Certifying the spin gap of a C₉H₅ radical with two triangles and one pentagon in the Hubbard model

The molecule is C₉H₅, with the SMILES [CH2]C=C1C2=CC2=C2C=C12. Its nine carbons, numbered in that order, have one π orbital each, and the 11 bonds are 1–2–…–9, 3–9, 4–6 and 7–9. The Hamiltonian is H = −t Σ hᵢⱼ + U Σ nᵢ↑nᵢ↓, where hᵢⱼ = Σσ (c†ᵢσ cⱼσ + h.c.) hops along a bond. Here t = 1 and U = 4, so energies are in units of t.

For nine π electrons in this finite lattice model, E(S) is the lowest energy with total spin S. Which spin lies lowest, and by how much?

Bounds are rounded outwards (lower ones down, upper ones up). Gaps and percentages come from the rounded numbers.

The Hückel levels are −2.688, −1.732, −1.455, −0.450, 0.558, 1 (twice), 1.732 and 2.035, so nine free electrons leave an open shell, with one in the orbital at 0.558. Atom by atom, the frontier orbital is (0.25, −0.14, −0.17, 0.12, 0.51, −0.41, −0.41, 0.51, 0.12) at 0.558. The odd ring on atoms 4, 5 and 6 puts the graph outside Lieb's theorem. The table has the first four of the five possible spins.

S | multiplets | free electrons | E(S) ≤ (numerical eigenvector)
1/2 | 8,820 | −12.09 | −5.574
3/2 | 5,760 | −10.64 | −4.844
5/2 | 1,215 | −8.19 | −3.695
7/2 | 80 | −4.72 | −2.079

The trial states suggest Δ = E(3/2) − E(1/2) ≈ 0.730, but a positive lower bound on Δ needs a lower bound on E(3/2) above −5.574. We minimize ⟨H⟩ over moments for which ⟨A†B⟩ is a positive semidefinite matrix, and verify the dual solution in interval arithmetic. The sector enters as ⟨A†Z⟩ = 0 for Z = Σnᵢ − 9 and the total Sᶻ − S and S⁺, which annihilate a multiplet's top state. Moments are averaged over the symmetry (4↔9, 5↔8, 6↔7). Rung 0 draws A and B from 1, cᵢσ, nᵢ, nᵢ↑nᵢ↓, cᵢ↑cᵢ↓ and the spins Sᵢ, and each later rung adds a family, all together with adjoints, spin-rotated images and i ↔ j.

rung | added | moments | seconds | E(1/2) ≥ | E(3/2) ≥ | Δ ≥ | Δ ≤
0 | – | 282 and 282 | 0.4 | −11.920 | −10.615 | −5.041 | 7.076
1 | nᵢ↓cᵢ↑ on the 9 atoms | 402 and 402 | 0.5 | −6.688 | −5.888 | −0.314 | 1.844
2 | Sᶻᵢcⱼ↑ + S⁻ᵢcⱼ↓ on the 11 bonds | 948 and 948 | 2.8 | −5.948 | −5.336 | 0.238 | 1.104
3 | Sᶻᵢcₖ↑ + S⁻ᵢcₖ↓ on the 12 pairs i, k two bonds apart | 1995 and 1995 | 16 | −5.836 | −5.245 | 0.329 | 0.992
4 | c†ᵢσ cⱼσ′ and cᵢσ cⱼσ′ on the 11 bonds | 2642 and 2642 | 32 | −5.832 | −5.221 | 0.353 | 0.988
5 | c†ⱼ↓cᵢ↑cᵢ↓ on the 11 bonds | 3721 and 3721 | 69 | −5.785 | −5.131 | 0.443 | 0.941

Rung 2 is the first to prove Δ > 0, and the last bracket is 68% as wide as the expected gap. For the other spins, rung 1 without the condition on S⁺ gives E(S) ≥ −4.552 for all S ≥ 5/2. So the ground state is a doublet, and these bounds put every other spin at least 0.443 higher. The differences of each rung's two lower bounds, 0.800, 0.612, 0.591, 0.611 and 0.654 from rung 1 on, are only estimates. At rung 3, a rotation-invariant mixture with only ⟨S²⟩ ≥ 15/4 has 931 moments and gives E(3/2) ≥ −5.809, a loss of 0.564. Keeping Sᶻ = 3/2 but dropping the condition on S⁺ gives −5.247, a loss of 0.002.

Some uncertified moments at rung 5, beside the symmetry-averaged trial states', are:

moment | S = 1/2, optimum | S = 1/2, trial | S = 3/2, optimum | S = 3/2, trial
⟨Sᶻ₁⟩ | 0.055 | 0.056 | 0.359 | 0.453
⟨Sᶻ₂⟩ | −0.020 | −0.035 | 0.161 | 0.264
⟨Sᶻ₃⟩ | 0.040 | 0.071 | 0.073 | 0.020
⟨Sᶻ₄⟩ | −0.026 | −0.078 | 0.093 | 0.075
⟨Sᶻ₅⟩ | 0.183 | 0.233 | 0.263 | 0.226
⟨Sᶻ₆⟩ | 0.055 | 0.048 | 0.097 | 0.080
⟨h₁₂⟩ | 1.292 | 1.334 | 0.631 | 0.337
⟨h₂₃⟩ | 0.726 | 0.653 | 0.938 | 0.966
⟨h₃₄⟩ | 0.983 | 0.996 | 0.823 | 0.837
⟨h₄₅⟩ | 0.933 | 0.987 | 0.734 | 0.828
⟨h₄₆⟩ | 0.622 | 0.605 | 0.760 | 0.678
⟨h₅₆⟩ | 0.734 | 0.665 | 0.667 | 0.697
⟨h₆₇⟩ | 1.097 | 1.192 | 0.968 | 1.059
electrons per orbital at −0.450 | 1.629 | 1.666 | 1.175 | 1.165
electrons per orbital at 0.558 | 0.926 | 0.970 | 0.952 | 0.971
electrons per orbital at 1.000 | 0.316 | 0.292 | 0.602 | 0.605
electrons per orbital at 1.732 | 0.202 | 0.193 | 0.213 | 0.205
electrons per orbital at 2.035 | 0.154 | 0.153 | 0.180 | 0.195

For other values of U the first rungs give these lower bounds on Δ.

U | E(1/2) ≤ | E(3/2) ≤ | difference | rung 1 | rung 2 | rung 3
1 | −10.006 | −8.798 | 1.208 | 1.051 | 1.127 | 1.143
2 | −8.224 | −7.204 | 1.020 | 0.513 | 0.782 | 0.824
8 | −3.087 | −2.705 | 0.382 | −0.709 | −0.040 | 0.074
16 | −1.591 | −1.402 | 0.189 | −0.485 | −0.024 | 0.063